A donor with three different masses

The masses along x, y and z are 1, 2.5 and 4. In effective atomic units H = ½p_x² + 0.2p_y² + 0.125p_z² − 1/r. Enclose E, the second level with even parity under x → −x, odd parity under y → −y and odd parity under z → −z, in the 3D continuum.

Bounds are rounded outwards (lower ones down, upper ones up). Gaps and percentages come from the printed numbers.

Lowering every inverse mass to 0.25 leaves a Coulomb level with n = 4, so E ≥ −1/(2·0.25·4²) ≥ −0.12500.

To prove E ≥ ε, show that H − ε has at most one negative eigenvalue. For a share t of the kinetic energy, write H − ε = [t(p² + λ²)/2 − 1/r] + W. The bracket is diagonal in the Sturmians, which are Coulomb functions with the common exponent λ and ⟨1/r⟩ = 1. Its entries are tλn − 1, with n = radial nodes + ℓ + 1, so only the first few are negative. W is a sum of squares ‖Xψ‖². Projecting each Xψ on a few Sturmians can only lower it, and leaves a finite matrix (Bazley–Fox).

Take t = 0.25, λ = 0.85 and ε = −0.09032, so that W = 0.375p_x² + 0.075p_y² + 0.0000075. Drop the last term, which is positive. Let c₁ to c₈ be ψ's coefficients on (nℓ, abs(m)) = (3d, 1), (4d, 1), (5d, 1), (5g, 3), (5g, 1), (6d, 1), (6g, 3), (6g, 1). The bracket is nonnegative on all others, and on these it gives
  −0.3625c₁² − 0.15c₂² + 0.0625c₃² + 0.0625c₄² + 0.0625c₅² + 0.275c₆² + 0.275c₇² + 0.275c₈².
Projected on n ≤ 5, the term in p_x² adds
  0.1328(c₁ + (2√6/15)c₂ − (√21/21)c₃ − √2 c₄ + (√14/7)c₅ − (√14/35)c₆ − (√5/5)c₇ + (√35/35)c₈)²
  + 0.1275(c₂ − (√21/14)c₆ − (√30/4)c₇ + (√210/28)c₈)².
The term in p_y² adds
  0.08075(c₁ + (17√6/114)c₂ − 0.1149c₃ + (25√2/76)c₄ + 0.5275c₅ − (2√14/133)c₆ + (5√5/76)c₇ + 0.1668c₈)²
  + 0.08556(c₂ + (9√14/119)c₃ − (√3/102)c₄ − (√21/238)c₅ − (4√21/119)c₆ + (5√30/68)c₇ + 0.4567c₈)²
  + 0.05786(c₃ − (√42/108)c₄ − (√6/36)c₅ + (√6/4)c₆ − (√105/54)c₇ − (√15/18)c₈)²
  + 0.03542(c₄ + (√10/10)c₇)²
  + 0.03542(c₅ + (√10/10)c₈)²
  + 0.03188(c₆)²
  + 0.03188(c₇)²
  + 0.03188(c₈)².
The sum has the diagonal −0.149, 0.0880, 0.135, 0.381, 0.159, 0.346, 0.594, 0.371. Eliminating c₈ down to c₁ gives the pivots 0.371, 0.576, 0.339, 0.155, 0.327, 0.126, 0.0093, −0.397. With only one negative pivot, E ≥ −0.09032.

Now every square is projected on n ≤ N + 1 and ℓ ≤ max ℓ + 1. The upper bound is Rayleigh–Ritz's on n ≤ N, with its own λ, and both are checked in interval arithmetic.
N | max ℓ | functions | λ | t | lower | upper | gap/binding | seconds, given λ
4 | 3 | 2 | 0.85 | 0.24 | −0.0892 | −0.0741 | 0.18 | 0.03
5 | 4 | 5 | 0.85 | 0.24 | −0.0873 | −0.0760 | 0.14 | 0.03
7 | 6 | 14 | 0.85 | 0.22 | −0.08280 | −0.08116 | 0.020 | 0.03
9 | 8 | 30 | 1 | 0.16 | −0.08208 | −0.08184 | 0.0029 | 0.03
12 | 11 | 70 | 1.2 | 0.11 | −0.0819662 | −0.0819546 | 1.4e-4 | 0.04
16 | 12 | 154 | 1.2 | 0.11 | −0.08195908 | −0.08195829 | 9.6e-6 | 0.07
22 | 14 | 336 | 1.5 | 0.072 | −0.081958645 | −0.081958601 | 5.4e-7 | 0.2
The binding energy obeys 0.081958601 ≤ −E ≤ 0.081958645, and relative gaps use its lower end. The earlier lower bounds fall short of the best upper one by 53% (heaviest mass) and 10% (the worked projection).

At N = 12 and ε = −0.0819662, W = 0.445p_x² + 0.145p_y² + 0.07p_z² + 0.0027662. Without the term in p_x², the bound is −0.115; without p_y², the bound is −0.138; without p_z², the bound is −0.113.

Keeping only the lowest angular momenta, at N = 12 and the same λ, with t searched afresh:
max ℓ | its weight in ψ at N = 22 (uncertified) | lower | upper
2 | 0.9346 | −0.097 | −0.0741
4 | 0.0597 | −0.0835 | −0.0808
6 | 0.0051 | −0.08210 | −0.08182
8 | 4.8e-4 | −0.081977 | −0.081942

The best Ritz function's moments (uncertified) are ⟨1/r⟩ ≈ 0.164, ⟨x²⟩ ≈ 14.9, ⟨y²⟩ ≈ 29.8, ⟨z²⟩ ≈ 27.6, ⟨p_x²⟩ ≈ 0.0300, ⟨p_y²⟩ ≈ 0.171 and ⟨p_z²⟩ ≈ 0.262.

Other levels, bounded the same way:
sector | level | lower | upper | level − E ≥ | ≤
even in x, even in y, even in z | 1 | −1.02811 | −1.02799 | −0.94616 | −0.94603
even in x, even in y, odd in z | 1 | −0.326636 | −0.326631 | −0.244678 | −0.244672
even in x, odd in y, even in z | 1 | −0.275270 | −0.275267 | −0.193312 | −0.193308
even in x, odd in y, odd in z | 1 | −0.142692 | −0.142691 | −0.060734 | −0.060732

Varying the mass along z:
mass along z | binding at least | at most
1.2 | 0.049495 | 0.049496
2.8 | 0.070950 | 0.070951
4 | 0.081958 | 0.081959
5.6 | 0.093550 | 0.093556